Casimir inequalities for a spin-1 Heisenberg strip with three sites, one triangle and one pentagon per cell

Each cell n ∈ ℤ has spins aₙ, bₙ and cₙ of length 1 (ħ = 1), and

H = Σₙ [2 (aₙ·bₙ + bₙ·aₙ₊₁ + bₙ·bₙ₊₁) + aₙ·cₙ + cₙ·aₙ₊₂].

Bound the ground-state energy per cell, e, in exact rationals by adding angular momenta.

Bounds and percentage ranges are rounded outwards (lower ends down, upper ends up), but a fraction's decimal after ≈ is rounded to the nearest. The gap and percentages come from the printed bounds.

Averaged over n, let x = ⟨aₙ·bₙ + bₙ·aₙ₊₁⟩/2, y = ⟨aₙ·cₙ + cₙ·aₙ₊₂⟩/2 and z = ⟨bₙ·bₙ₊₁⟩, so that e = 4x + 2y + 2z. A block here is two groups of spins, with one coupling inside each and one between them. The pairs in a group of total length A add up to [A(A + 1) − Σs(s + 1)]/2, and groups of lengths A ≥ B have a scalar product in [−B(A + 1), AB]. A block's lowest level, averaged over its images under the lattice's symmetries, is a linear inequality on the means, and a linear program combines these.

Single bonds give x ≥ −2, y ≥ −2 and z ≥ −2, so e ≥ −8 − 4 − 4 = −16.

Blocks of three spins:
- (b₁ + a₂ + b₂)² ≥ 0 puts its three pairs' sum at or above (0 − 3×2)/2, so 2x + z ≥ −3 (the last optimum had −6).
- c₁·(a₁ + a₃) ≥ −1×(2 + 1), so y ≥ −3/2 (was −2).
Then e = 2(2x + z) + 2y ≥ −6 − 3 = −9. An optimal point is x = −1, y = −3/2, z = −1. Such blocks of four, five or six gain nothing in x, y and z alone.

Bring in the uncoupled p = ⟨bₙ·cₙ + cₙ·bₙ₊₁⟩/2 and q = ⟨bₙ·cₙ₊₁ + cₙ·bₙ₊₂⟩/2, which must cancel in the end:
- With b₁ + b₂ + c₂ of length 0, 1, 2 or 3, 2 a₂·(b₁ + b₂ + c₂) + b₁·b₂ + b₁·c₂ + b₂·c₂ is at least 0 − 3 = −3, −4 − 2 = −6, −6 + 0 = −6 or −8 + 3 = −5, so 4x + 2y + z + p + q ≥ −6.
- With b₁ + b₂ of length 0, 1 or 2, −c₂·(b₁ + b₂) + b₁·b₂ is at least 0 − 2 = −2, −1 − 1 = −2 or −2 + 1 = −1, so z − p − q ≥ −2.
Then e = (4x + 2y + z + p + q) + (z − p − q) ≥ −6 − 2 = −8. An optimal point is x = −5/8, y = −3/2, z = −5/4, p = 3/8, q = 3/8.

All two-group blocks of up to six among nine consecutive spins (ordered a₁, b₁, c₁, a₂, …), with 16 unknowns, give e ≥ −52/7 ≈ −7.4286 from 6 inequalities, a separate certificate that is not printed. The uncoupled p and q were picked with hindsight, by trying subsets of the means in this program's certificate.

From above, take products of blocks in which two groups at full length are coupled to their least total spin. The projection theorem gives the moments, and a bond between blocks has their product. Periods of 1, 2 and 3 cells were searched.
- Single spins, repeated every cell: point a₁ up and b₁, c₁ down. Then x = −1, y = −1 and z = 1, so e ≤ −4.
- Pairs, repeated every three cells: couple b₂ with b₃ to a singlet, so that ⟨b₂·b₃⟩ = −2; point a₁, a₂, a₃ up and b₁, c₁, c₂, c₃ down. Then x = (−2×1 + 4×0)/6 = −1/3, y = −1 and z = (2×0 − 2)/3 = −2/3, so e ≤ −14/3 ≈ −4.6667.
- Up to five spins, repeated every two cells: couple b₁ + c₁ (spin 2) with a₁ to total spin 1, pointing up, so that, for example, ⟨a₁·b₁⟩ = −3/2, ⟨bᶻ₁⟩ = 3/4 and ⟨aᶻ₁⟩ = −1/2; likewise b₂ + c₂ with a₂, pointing down. Then x = (−2×3/2 + 2×3/8)/4 = −9/16, y = (−2×3/2 − 2×3/8)/4 = −15/16 and z = −9/16, so e ≤ −21/4 = −5.25.

Numerically, weighted clusters of 8 spins certify e ≥ −7.077 (0.3 s for the best cluster tried), and a matrix-product state of bond dimension 32 certifies e ≤ −6.553 (2 s). The gap between the rational bounds −52/7 (from all two-group blocks) and −21/4 is 2.18, about 33% of |e| ≈ 6.553. By the numerical bounds, the rational lower bound's own error is 16 to 41% of that gap.

The matrix-product state has x = −0.707, y = −1.187, z = −0.675, p = 0.403 and q = 0.452 (uncertified). Its excess over −8, which includes its own error, is the sum of each inequality's slack times its multiplier:

inequality | slack | multiplier | product
4x + 2y + z + p + q ≥ −6 | 0.978 | 1 | 0.978
z − p − q ≥ −2 | 0.470 | 1 | 0.470

These products, from the rounded means, add up to 1.448.